The low levels of an electron and 7 charges in a centred stretched octahedron

Nucleus 1 (charge 6) is at (0,0,0); nuclei 2–5 (charge 0.25) are at height z = 0, 3 from the z axis, at azimuths 0°, 90°, 180° and 270°; nucleus 6 (charge 0.25) is at (0,0,3.75); nucleus 7 (charge 0.25) is at (0,0,−3.75). They are held fixed. An electron in ℝ³, at distances r₁, …, r₇ from them, has H = −½Δ − 6/r₁ − 0.25/r₂ − … − 0.25/r₇ in atomic units. Which levels lie below −2, and in what order?

Bounds are rounded outwards (lower ones down, upper ones up). Gaps come from the printed bounds.

The point group D₄h makes the sites within {2–5} and {6,7} equivalent. Its 10 symmetry sectors are named here by a function that belongs to each, about the centroid, (s) being the invariant one and φ the azimuth; (x,y) and (xz) are 2-fold. The second level of (s) is called 2(s). One s orbital on each of the 7 sites spans 3×(s), (x,y), (z) and (x²−y²), and the 21 p orbitals span 2×(s), 4×(x,y), 3×(z), (xy), 2×(xz), (x²−y²), (z(x²−y²)) and (sin 4φ).

Charge 6 alone has shells at −18, −9/2 and −2, and the others add −0.467 at its site. First-order perturbation theory within each shell is uncertified, and its states, described in brackets, needn't resemble the true ones. Matched to each sector's levels by rank, it puts 1(s) (1s) near −18.47, 1(x,y) (2p) near −4.968, 2(s) (2s) near −4.967, 1(z) (2p) near −4.964, 1(x²−y²) (3d) near −2.487, 3(s) (mostly 3d) near −2.476, 2(x,y) (3p) near −2.469, 1(xy) (3d) near −2.461, 1(xz) (3d) near −2.454, 4(s) (mostly 3s) near −2.450 and 2(z) (3p) near −2.448.

By Birman–Schwinger, the levels below −(2)²/2 are as many as the eigenvalues above 2 of Σ ZᵢPᵢₙ/n, where Zᵢ is site i's charge and Pᵢₙ projects on its shell n of Sturmians (hydrogen orbitals with exponent 2) in the inner product of −½Δ + 2. Past shell N, replacing 1/n by 0 can only lower that count, and by 1/(N+1) only raise it. The larger count is finite once 7.5/(N+1) < 2, from N = 3 on. Interval arithmetic gives these numbers of levels in each sector, and of states in all:
N | (s) | (x,y) | (z) | (xy) | (xz) | (x²−y²) | others | states | time
2 | ≥2 | ≥1 | ≥1 | ≥0 | ≥0 | ≥0 | ≥0 | ≥5 | 10 ms
3 | 4–6 | 2–3 | 2–3 | 1 | 1 | 1–2 | 0 | 14–20 | 40 ms
4 | 4 | 2 | 2 | 1 | 1 | 1 | 0 | 14 | 50 ms
So exactly 14 states, not counting spin, lie below −2.

Moving the exponent from 2 until a count changes encloses each level E.
level | N=4 (0.1 s) | N=8 (0.3 s) | N=14 (3.2 s) | functions | last gap/(−E)
1(s) | [−19.9, −17.9] | [−19.1, −18.0] | [−18.65, −18.22] | 592 | 2%
2(s) | [−5.46, −4.57] | [−5.15, −4.87] | [−5.05, −4.90] | 592 | 3%
3(s) | [−2.74, −2.20] | [−2.56, −2.42] | [−2.508, −2.465] | 592 | 2%
4(s) | [−2.68, −2.11] | [−2.49, −2.38] | [−2.466, −2.431] | 592 | 1%
1(x,y) | [−5.45, −4.53] | [−5.08, −4.75] | [−4.989, −4.920] | 952 | 1%
2(x,y) | [−2.73, −2.20] | [−2.55, −2.38] | [−2.490, −2.439] | 952 | 2%
1(z) | [−5.45, −4.51] | [−5.07, −4.74] | [−4.985, −4.915] | 520 | 1%
2(z) | [−2.7, −2.2] | [−2.53, −2.35] | [−2.468, −2.415] | 520 | 2%
1(xy) | [−2.68, −2.14] | [−2.49, −2.38] | [−2.465, −2.453] | 444 | 0.5%
1(xz) | [−2.67, −2.12] | [−2.48, −2.37] | [−2.458, −2.445] | 819 | 0.5%
1(x²−y²) | [−2.70, −2.14] | [−2.511, −2.415] | [−2.492, −2.480] | 500 | 0.5%
Of 47 pairs of levels in different sectors, these columns order 24, 24 and 29. N = 14 proves 1(s) < (2(s), 1(x,y), 1(z), not fully ordered) < (3(s), 1(x²−y²), 2(x,y), 2(z), 4(s), 1(xy), 1(xz), not fully ordered).

The counts are also what Lehmann's method needs. If (H−λ)(H+2) is negative on the span of m independent trial functions of a sector, the top m of its counted levels lie above λ. With Ritz's upper bounds, even-tempered s, p, d and f Gaussians of that symmetry give
1(s) in [−18.46726, −18.46664], 2(s) in [−4.96729, −4.96664], 3(s) in [−2.4802, −2.4784] and 4(s) in [−2.4531, −2.4513] (180 functions, 15 s);
1(x,y) in [−4.96850, −4.96813] and 2(x,y) in [−2.4729, −2.4713] (162 functions, 32 s);
1(z) in [−4.96401, −4.96360] and 2(z) in [−2.4506, −2.4487] (113 functions, 11 s);
1(xy) in [−2.4638, −2.4617] (54 functions, 6.4 s);
1(xz) in [−2.4565, −2.4544] (86 functions, 20 s);
1(x²−y²) in [−2.4903, −2.4889] (97 functions, 11 s).
Taking the better of each pair of bounds, 1(s) < 1(x,y) < 2(s) < 1(z) < 1(x²−y²) < 3(s) < 2(x,y) < 1(xy) < 1(xz) < 4(s) < 2(z).

The first excitation, to 1(x,y), costs between 13.4 and 13.5. Among the pairs of levels in different sectors that the first-order estimate orders, these bounds confirm 47 and reverse none.

With all lengths times 0.5, N = 14 gives 1(s) in [−19.01, −18.82], 1(x,y) in [−5.443, −5.429], 2(s) in [−5.460, −5.382], 1(z) in [−5.413, −5.399], 1(x²−y²) in [−2.9030, −2.9016], 3(s) in [−2.8749, −2.8735], 2(x,y) in [−2.744, −2.727], 1(xy) in [−2.7911, −2.7896], 1(xz) in [−2.7825, −2.7810], 4(s) in [−2.726, −2.670] and 2(z) in [−2.751, −2.734]. So on the way 2(x,y) crosses 1(xy), 2(x,y) crosses 1(xz) and 4(s) crosses 2(z).